A one-dimensional cluster ABCD with contact forces

The real line holds one particle A of mass 2, one particle B of mass 1, one particle C of mass 2 and one particle D of mass 3. H = Σpᵢ²/2mᵢ + Σgᵢⱼδ(xᵢ − xⱼ) over six pairs (ħ = 1), where g(AB) = −1, g(AC) = −2, g(AD) = −3, g(BC) = 0, g(BD) = −2 and g(CD) = 0. Is ABCD stable, and where is the bottom E of its spectrum?

Decimal bounds, including those on the margin of stability, are rounded outwards (lower ones down, upper ones up). Percentages come from the printed bounds.

A pair of reduced mass μ has the cusp exp(−κ|x|), with κ = −μg: κ(AB) = 1 × 2/3 = 2/3, κ(AC) = 2 × 1 = 2, κ(AD) = 3 × 6/5 = 18/5, κ(BC) = 0 × 2/3 = 0, κ(BD) = 2 × 3/4 = 3/2 and κ(CD) = 0 × 6/5 = 0. So AB is bound at −½ × 2/3 × 1 = −1/3, AC is bound at −½ × 2 × 2 = −2, AD is bound at −½ × 18/5 × 3 = −27/5 and BD is bound at −½ × 3/2 × 2 = −3/2.

Hall–Post: the internal kinetic energy is the sum of the pairs' relative ones with weights (mᵢ + mⱼ)/8, and each weight divides that pair's energy. That gives E ≥ −(1/3)/(3/8) − 2/(1/2) − (27/5)/(5/8) − (3/2)/(1/2) = −3719/225 ≥ −16.5289.

Barta: E is at least the least Hψ/ψ of any positive ψ. The product ψ of the six cusps cancels every δ, and decays in each gap at the rate a = Σκ of the pairs spanning it. With vᵢ = −∂ᵢ ln ψ/mᵢ, the twelve orderings up to reflection have
ordering | a | v | Hψ/ψ = −Σ½mv² | probability, rounded to sum to 1
ABCD | 94/15, 71/10, 51/10 | −47/15, −5/6, 1, 17/10 | −31/2 | 0.0180
ABDC | 94/15, 71/10, 2 | −47/15, −5/6, 17/10, 1 | −31/2 | 0.0459
ACBD | 94/15, 64/15, 51/10 | −47/15, 1, −5/6, 17/10 | −31/2 | 0.0300
ACDB | 94/15, 64/15, 13/6 | −47/15, 1, 7/10, 13/6 | −139/10 | 0.0706
ADBC | 94/15, 25/6, 2 | −47/15, 7/10, 13/6, 1 | −139/10 | 0.0783
ADCB | 94/15, 25/6, 13/6 | −47/15, 7/10, 1, 13/6 | −139/10 | 0.0722
BACD | 13/6, 71/10, 51/10 | −13/6, −37/15, 1, 17/10 | −413/30 | 0.0521
BADC | 13/6, 71/10, 2 | −13/6, −37/15, 17/10, 1 | −413/30 | 0.1329
BCAD | 13/6, 25/6, 51/10 | −13/6, −1, −7/15, 17/10 | −79/10 | 0.0888
BDAC | 13/6, 64/15, 2 | −13/6, −7/10, 17/15, 1 | −161/30 | 0.2211
CABD | 2, 64/15, 51/10 | −1, −17/15, −5/6, 17/10 | −209/30 | 0.0939
CBAD | 2, 25/6, 51/10 | −1, −13/6, −7/15, 17/10 | −79/10 | 0.0962
The least value, in ABCD, ABDC and ACBD, proves E ≥ −31/2 = −15.5000. The probabilities go as 1/Πa, and averaging with their unrounded values gives E ≤ −53861/5190 ≤ −10.3778.

The v need not be a gradient. Squaring ∂ᵢ + mᵢvᵢ proves E ≥ −max Σ½mv² whenever the separation speeds of two neighbours, before and after their exchange, add up to at least −2g: 2 for AB, 4 for AC, 6 for AD, 0 for BC, 4 for BD and 0 for CD. The optimum rounds to this, with v reversed and negated in mirror images.
ordering | v | Σ½mv²
ABCD | −2.66, −0.66, 0.9, 1.39 | 11.00155
ABDC | −2.6, −0.88, 1.41, 0.92 | 10.97575
ACBD | −2.57, 0.7, −0.86, 1.53 | 10.97605
ACDB | −2.73, 0.82, 0.56, 2.17 | 10.95015
ADBC | −2.71, 0.41, 2.12, 1.05 | 10.94595
ADCB | −2.78, 0.62, 0.88, 1.95 | 10.98065
BACD | −2.13, −2.13, 1.05, 1.42 | 10.93245
BADC | −2.32, −2.04, 1.42, 1.05 | 10.9799
BCAD | −2.23, −1.38, −0.56, 2.04 | 10.94685
BDAC | −2.73, −1.19, 1.35, 1.8 | 10.9131
CABD | −1.82, −1.09, −0.4, 2.06 | 10.9459
CBAD | −1.26, −2.11, −0.8, 2.08 | 10.94325
In BDAC, for instance, BD has 1.54 + 2.46 = 4 with DBAC, DA has 2.54 + 3.46 = 6 with BADC and AC has 0.45 + 3.55 = 4 with BDCA. Hence E ≥ −11.00155.

For an upper bound, let the rate in a gap depend freely on the two groups that it separates: a = 5.8 for A–BCD, 2.3 for B–ACD, 2.6 for C–ABD, 5.5 for D–ABC, 6.7 for AB–CD, 5 for AC–BD and 4.5 for AD–BC.
ordering | probability | v | Σ½mv² | contacts Σga
ABCD | 0.0254 | −2.9, −0.9, 0.6, 11/6 | 14.22 | −5.8
ABDC | 0.0536 | −2.9, −0.9, 41/30, 1.3 | 13.31 | −5.8 − 13.4 = −19.2
ACBD | 0.0340 | −2.9, 0.4, −0.5, 11/6 | 13.74 | −11.6 − 11 = −22.6
ACDB | 0.0812 | −2.9, 0.4, 0.9, 2.3 | 12.43 | −11.6 − 4.6 = −16.2
ADBC | 0.0799 | −2.9, 13/30, 1.9, 1.3 | 12.19 | −17.4 − 9 = −26.4
ADCB | 0.0903 | −2.9, 13/30, 1.1, 2.3 | 12.55 | −17.4
BACD | 0.0639 | −2.3, −2.2, 0.6, 11/6 | 12.89 | −2.3 − 13.4 = −15.7
BADC | 0.1353 | −2.3, −2.2, 41/30, 1.3 | 11.98 | −2.3 − 20.1 = −22.4
BCAD | 0.0952 | −2.3, −1.1, −0.5, 11/6 | 9.147 | −9 − 16.5 = −25.5
BDAC | 0.1812 | −2.3, −0.9, 1.2, 1.3 | 6.990 | −4.6 − 15 − 5.2 = −24.8
CABD | 0.0758 | −1.3, −1.2, −0.5, 11/6 | 8.297 | −5.2 − 5 − 11 = −21.2
CBAD | 0.0842 | −1.3, −1.9, −0.5, 11/6 | 8.787 | −4.5 − 16.5 = −21
The unrounded entries give E ≤ −10.6643, and sums of 3, 8 and 24 such functions give −10.6982, −10.7462 and −10.7667 (0.62 s).

Against E ≤ −10.7667, relative gaps are 54% for Hall–Post, 44% for Barta and 1.7% for the unrounded v, whose bound is −10.9535 (10 ms). Uncertified, the optimum's multipliers (and the trial state) give probability 0.142 (0.167) to BDAC, 0.141 (0.137) to BADC and 0.089 (0.097) to BCAD, the trial state's three likeliest orderings, while ⟨δ⟩ is 1.68 (1.67) for AB, 2.37 (2.23) for AC, 3.86 (3.82) for AD, 1.11 (1.17) for BC, 1.95 (1.94) for BD and 1.55 (1.70) for CD.

The same bound on the fragments gives thresholds of at least −8.3929 for C + ABD, at least −7.9356 for B + ACD, −27/5 for AD + BC, −7/2 for AC + BD, at least −2.3878 for D + ABC, at least −1.5001 for A + BCD and −1/3 for AB + CD. So ABCD is stable, by at least 2.3738, or about 22% of |E|.